Bose–Hubbard model on the four-dimensional hypercubic lattice at filling 3/4

Each site of the infinite four-dimensional hypercubic lattice holds any number of bosons, n = b†b. A site has 8 neighbours.
H = −Σ_⟨ij⟩ K_ij + Σ u_i, with K_ij = b_i†b_j + h.c. and u = 5n(n − 1).
Bound e, the lowest energy per site at mean density ⟨n⟩ = 3/4.

Bounds and percentage ranges are rounded outwards (lower ends down, upper ends up). Gaps and other percentages come from the printed numbers.

Anderson's bound writes H as a sum of overlapping cluster Hamiltonians h, each at least its lowest level. A chemical potential handles the density: replacing u by v = u + 3.76n shifts e by 2.82. Each h conserves N = Σ n, so small N can be diagonalized (levels at or near the minimum are rounded down, to certified floors). For the tail of large N, h is bounded by a sum of one-site floors, since ±K_ij ≤ n_i + n_j.
A bond has h = −K₁₂ + (1/8)(v₁ + v₂). On |1, 1⟩, |2, 0⟩ (symmetrized) it is [0.94, −2; −2, 2.19]. For N = 0…2 the lowest levels are 0, −0.5301, −0.5304. For whole n the floor is 0.625n² − 1.155n ≥ 0.7n − 1.23 on each end, so h ≥ 0.7N − 2.46, which is at least −0.36 from N = 3 on. So e ≥ −2.82 + 4 × (−0.5304) ≥ −4.942.

For the star of bonds around a site, let h be 0.54u + 1.33n at the centre, plus the mean of 0.46u + 1.66n − 4K over its 8 neighbours. For N = 0…9 the lowest levels are 0, −0.753, −1.237, −1.58, −1.82, −1.974, −2.0489, −2.0484, −1.974, −1.825, and none is below −1.602 from there to N = 17. For whole n the floor is 2.7n² − 5.37n ≥ 0.85n − 3.52 on the centre and 0.2875n² − 0.58n ≥ 0.85n − 1.71 on each of 8 tips, so h ≥ 0.85N − 17.2, which is at least −1.9 from N = 18 on. The stars add up to H with u replaced by u + 2.99n, so e ≥ −2.2425 − 2.0489 ≥ −4.292.

Trial states bound e from above. The best Gutzwiller product of one-site states that was found has probabilities P(0), P(1), … ≈ 0.379, 0.501, 0.112, 0.008, <0.001, … with |⟨b⟩| = 0.83. From its unrounded amplitudes, on-site energy 1.376 and hopping −5.45 give e ≤ −4.074. Products of clusters of 2 sites, holding 1/8 of the bonds, give −4.079. Those of 4 sites, holding 1/4 of the bonds, give −4.084.

In the table, a cluster's bonds first have equal weights within a class, each with its share of its ends. Then each u, n and bond gets its own weight. The chemical potential is optimized for every entry. Sectors up to the listed N are certified one by one, on symmetric states, which hold the lowest level by Perron–Frobenius. Gaps from the reweighted bounds to −4.084 are relative to T = 5.45, the size of the hopping energy in the cluster product.
clusters | sites | N ≤ | states in the largest sector | e ≥ (equal) | e ≥ (reweighted) | gap | seconds
bonds | 2 | 24 | 13 | −4.941 | −4.941 | 16% | 0.07
4-rings | 4 | 7 | 20 | −4.629 | −4.629 | 10% | 0.03
stars | 9 | 17 | 1025 | −4.294 | −4.291 | 3.8% | 1

Once averaged over the lattice's symmetries, a state has the same ⟨n⟩, ⟨u⟩ and ⟨K⟩ throughout each class, and reweighting exploits that. The optimum of the equally weighted stars has these uncertified averages:
part | averages | its best share of the class's u or K
α: 1 site of degree 8 | ⟨n⟩ = 0.74, ⟨u⟩ = 1.268 | 0.54
β: 8 sites of degree 1 | ⟨n⟩ = 0.76, ⟨u⟩ = 1.201 | 0.46
8 bonds α–β | ⟨K⟩ = 1.38 | 1.00
After reweighting, ⟨u⟩ = 1.238 on sites and ⟨K⟩ = 1.38 on bonds. Leaving the weights of n or of u unoptimized gives −4.294 or −4.294. With all weights free, also making equivalent sites agree on every P(n) up to n = 4 adds nothing visible. At the reweighted optimum (−4.291) the 9-site cluster has N = 6 and 7 with weights 0.25 and 0.75, and P(n) ≈ 0.368, 0.520, 0.106, 0.006, <0.001, … on a site of degree 8, against 0.378, 0.502, 0.112, 0.008, <0.001, … in the cluster product. Thus −4.291 ≤ e ≤ −4.084, and the Gutzwiller bound is too high by 0.18% to 4.0% of T.

With the hopping scaled by s, using reweighted stars:
s | e ≥ | Gutzwiller e ≤ | its largest |⟨b⟩|
1/4 | −0.641 | −0.538 | 0.61
1/2 | −1.676 | −1.513 | 0.76
3/4 | −2.937 | −2.742 | 0.80
5/4 | −5.692 | −5.457 | 0.84
3/2 | −7.119 | −6.870 | 0.84
2 | −10.018 | −9.747 | 0.85
As e is concave in s, the true hopping energy at s = 1 is at least (−10.018 + 4.084)/1 = −5.934 and at most (−4.084 + 1.676)/0.5 = −4.816.